An electron around a charged core in a spherical shell with a Neumann wall: local-energy bounds

In effective atomic units, H = −½∇² − 8/r⁴ + 1/r acts in the 3D continuum region 2 < r < 4, with ψ = 0 at r = 2 and ∂ψ/∂r = 0 at r = 4. The core's polarizability is 16. Bound E, the lowest level with ℓ = 2, from both sides. Levels are counted within that sector.

Bounds, including intermediate ones, are rounded outwards (lower ones down, upper ones up). Gaps and shortfalls come from the printed numbers.

Since −8/r⁴ + 1/r ≥ 0, and the lowest level without it is at least 0.4318, E ≥ 0.4318.

Put r = 2 + 2x and write the radial function as f(x)/r. On 0 < x < 1,
  Hf = [−(1 + 4x + 6x² + 4x³ + x⁴)f″ + (6 + 24x + 18x² + 4x³)f]/(8 + 32x + 48x² + 32x³ + 8x⁴).
The boundary conditions are f(0) = 0 and f′(1) = ½f(1). If f > 0 inside, E lies between the extremes of the local energy e = Hf/f (Barta). For e to stay finite, f needs f″(0) = 0.

Degree 3 allows:
  f = x(5 − x²) = 5x − x³,
  f′ = 5 − 3x²,
  f″ = −6x,
  (8 + 32x + 48x² + 32x³ + 8x⁴)·Hf = 36x + 144x² + 120x³ + 20x⁴ − 12x⁵ − 4x⁶,
  e = (9 + 36x + 30x² + 5x³ − 3x⁴ − x⁵)/(10 + 40x + 58x² + 32x³ − 2x⁴ − 8x⁵ − 2x⁶).
Expand both polynomials in x^j(1 − x)^(6 − j):
j | numerator | denominator | ratio
0 | 9 | 10 | 0.900
1 | 90 | 100 | 0.900
2 | 345 | 408 | 0.846
3 | 665 | 864 | 0.770
4 | 687 | 992 | 0.693
5 | 362 | 576 | 0.628
6 | 76 | 128 | 0.594
The denominators are positive, so f has no other zero and e is a weighted mean of the ratios. Rows 6 and 0, rounded outwards, prove 0.593 ≤ E ≤ 0.900.

Degree 4 does better:
  f = x(9 + x² − 2x³) = 9x + x³ − 2x⁴,
  f′ = 9 + 3x² − 8x³,
  f″ = 6x − 24x²,
  (8 + 32x + 48x² + 32x³ + 8x⁴)·Hf = 48x + 216x² + 228x³ + 168x⁴ + 60x⁵ − 8x⁶ − 8x⁷,
  e = (12 + 54x + 57x² + 42x³ + 15x⁴ − 2x⁵ − 2x⁶)/(18 + 72x + 110x² + 76x³ + 14x⁴ − 16x⁵ − 14x⁶ − 4x⁷).
Expand both polynomials in x^j(1 − x)^(7 − j):
j | numerator | denominator | ratio
0 | 12 | 18 | 0.6667
1 | 138 | 198 | 0.6970
2 | 633 | 920 | 0.6880
3 | 1557 | 2336 | 0.6665
4 | 2253 | 3488 | 0.6459
5 | 1927 | 3040 | 0.6339
6 | 900 | 1408 | 0.6392
7 | 176 | 256 | 0.6875
Rows 5 and 1, rounded outwards, prove 0.6338 ≤ E ≤ 0.6970. Subdivision sharpens that to 0.6462 ≤ E ≤ 0.6875, with e least near x = 0.64.

The next level in the sector is Δ ≈ 2.57 higher. Polynomials fitted to flatten e about a numerical solution's energy, checked exactly, give:
degree | lower | upper | gap/Δ | seconds
5 | 0.640 | 0.675 | 0.014 | 0.009
7 | 0.6574 | 0.6611 | 0.0014 | 0.01
9 | 0.65918 | 0.65949 | 1.2e-4 | 0.02
11 | 0.659326 | 0.659345 | 7.4e-6 | 0.03
14 | 0.65933544 | 0.65933561 | 6.6e-8 | 0.03

At E ≈ 0.6593 the eigenfunction's series begins x + 0.121x³, and f/9 begins x + 0.111x³ − 0.222x⁴. The printed f of degree 4 has ⟨r⟩ ≈ 3.473, against 3.472 for the eigenfunction (both uncertified). Its bounds are 0.016 Δ apart, while its mean energy is only 7.1e-6 Δ above E (from unrounded values). The comparison bound falls short of the best upper bound by 0.089 Δ (potential's minimum).

Local-energy bounds on the lowest level at four values of ℓ:
ℓ | lower | upper
0 | 0.3970 | 0.3971
1 | 0.4849 | 0.4850
2 | 0.6593 | 0.6594
3 | 0.9176 | 0.9177
So E lies above the lowest levels of ℓ = 0 and 1, and below every level of ℓ = 3.